Local-energy lower bounds in the triplet M = 0⁺ sector of charges −1, −1, +3/2 with masses 1, 1, 0.5 in a plane

Particles 1, 2 and 3 have charges −1, −1, +3/2 and masses 1, 1, 0.5, and move in a continuous plane, with 1/r potentials. The first two are identical, with spin ½. With ħ = 1,
H = p₁²/2 + p₂²/2 + p₃² − 1.5/r₁ − 1.5/r₂ + 1/r₁₂,
where r₁ and r₂ are measured from particle 3 and p₃ = −p₁ − p₂.
The triplet M = 0⁺ sector has angular momentum 0, even parity under reflection and antisymmetry in the positions of 1 and 2. Its continuum starts at E∞ = −1.5, the 1s energy of the pair (1, 3), whose reduced mass is 1/3. Bound the bottom E₁ of its spectrum from below without knowing any higher level, with gaps relative to the binding energy B = E∞ − E₁.

Bounds and the final range are rounded outwards (lower ends down, upper ends up). Gaps come from the printed numbers.

Barta's inequality. Exchange symmetry forces a node on r₁ = r₂. Take φ = N exp(−S) with N = (r₂² − r₁²), which needn't be normalizable. Writing ψ = φf gives ⟨H⟩ = ∫ |φ|² Σᵢ|∇ᵢf|²/(2mᵢ) + ⟨Hφ/φ⟩, so E₁ is at least the infimum of the local energy Hφ/φ = V + Σᵢ(ΔᵢS − |∇ᵢS|² + 2∇ᵢS·∇ᵢN/N)/(2mᵢ), as the kinetic energy annihilates N. The poles of the potential V cancel if S's slope in each distance is exactly that pair's reduced mass times its attraction, divided by ½ (in a plane) plus the order of N's zero where that pair meets, here (1/3) × 1.5/0.5 and −0.5 × 1/1.5. That gives S₀ = r₁ + r₂ − (1/3)r₁₂ and, with θᵢ the angle at particle i,
Hφ/φ = −28/9 + (1/3) cos θ₁ + (1/3) cos θ₂ − 2 cos θ₃ + (6 + 4 cos θ₃)/(r₁ + r₂),
whose last term is positive and vanishes far out. The rest is least on a straight line, since a stationary triangle would need all three cosines' coefficients to share a strict sign. With particle 1, 2 or 3 in the middle it is −46/9, −46/9 or −4/9, so E₁ ≥ −46/9. Dropping the repulsion and p₃² gives −5, which is better. From above, 142 Hylleraas terms give E₁ ≤ −1.534510, which sets the scale B ≈ 0.03451.

Cubic corrections. Take S = S₀ + P/(ℓ² + r₁² + r₂²) with ℓ = 6, where the cubic P leaves those slopes unchanged wherever two particles meet. Hφ/φ is concave in P, so the best P solves a convex problem. Its terms were dropped one at a time, always the one least missed on a sample of triangles. The table admits them in the reverse order, and gives the best bound so far:
term added | E₁ ≥ | gap/B
(r₁³ + r₂³) | −2.92 | 40
(r₁ + r₂)(r₁r₂ − r₁₂²) | −2.051 | 15
(r₁² + r₂²) | −2.002 | 14
r₁₂² | −1.93 | 11
r₁₂³ | −1.926 | 11
[r₁r₂(r₁ + r₂ − r₁₂) + r₁₂(r₁² + r₂²)/2] | −1.919 | 11
With all the terms, ℓ = 0.5 gives −2.425, ℓ = 1 gives −2.319, ℓ = 3 gives −2.05 and ℓ = 10 gives −1.935.

Certificates. Clearing denominators turns Hφ/φ − E into a polynomial of degree 12, and its Bernstein coefficients are checked to be nonnegative on boxes of size and shape that cover all triangles, however large. With P's coefficients rounded, which can cost a little,
P = −(r₁³ + r₂³) proves E₁ ≥ −2.93;
P = −0.52(r₁³ + r₂³) − 0.23(r₁ + r₂)(r₁r₂ − r₁₂²) proves E₁ ≥ −2.066;
P = −2.4(r₁² + r₂²) − 0.74r₁₂² − 0.6(r₁³ + r₂³) − 0.2(r₁ + r₂)(r₁r₂ − r₁₂²) proves E₁ ≥ −1.951. On a few triangles, the local energy of S₀ compares as follows with that for the last P, whose three parts use the unrounded slopes:
r₁, r₂, r₁₂ | Hφ/φ for S₀ | S's three slopes | V | terms linear in S | quadratic term | Hφ/φ
2, 4, 4 | −2.07 | 0.762, 0.367, −0.268 | −0.875 | 0.332 | −1.148 | −1.691
2, 4, 6 | −0.11 | 0.822, 0.415, −0.235 | −0.958 | −0.574 | −0.354 | −1.886
2, 10, 12 | −0.28 | 1.02, 0.191, −0.0488 | −0.82 | 0.37 | −1.17 | −1.62
4, 6, 8 | −1.59 | 0.678, 0.340, −0.104 | −0.50 | −0.31 | −0.68 | −1.49
6, 8, 10 | −2.22 | 0.616, 0.347, −0.0304 | −0.3375 | −0.1555 | −0.7314 | −1.2244
12, 16, 20 | −2.43 | 0.616, 0.312, 0.113 | −0.169 | −0.089 | −0.797 | −1.055

What holds the cubic bound down at ℓ = 6. The dual optimum (uncertified) is a distribution over the triangles where Hφ/φ is least, here with r₁ ≤ r₂. Each row merges nearby triangles and shows the heaviest:
weight | r₁, r₂, r₁₂
44% | infinitely large, as ≈ 0 : 1.00 : 1.00 (flat)
34% | 15.7, 53.2, 68.9 (flat)
13% | 0.78, 3.34, 2.56 (flat)
9% | 2.53, 2.53, 4.02
< 1% | all others

Higher degrees. Take S = S₀ + P/(ℓ² + r₁² + r₂²)ⁿ, with P of degree 2n + 1 and ℓ from a coarse scan:
n | coefficients | ℓ | E₁ ≥ | gap/B | seconds
1 | 6 | 6 | −1.919 | 11 | 1
2 | 23 | 10 | −1.5525 | 0.52 | 2
3 | 55 | 9 | −1.53773 | 0.093 | 10
4 | 106 | 6 | −1.535179 | 0.019 | 70
So −1.535179 ≤ E₁ ≤ −1.534510. The binding energy lies between 0.034510 and 0.035179.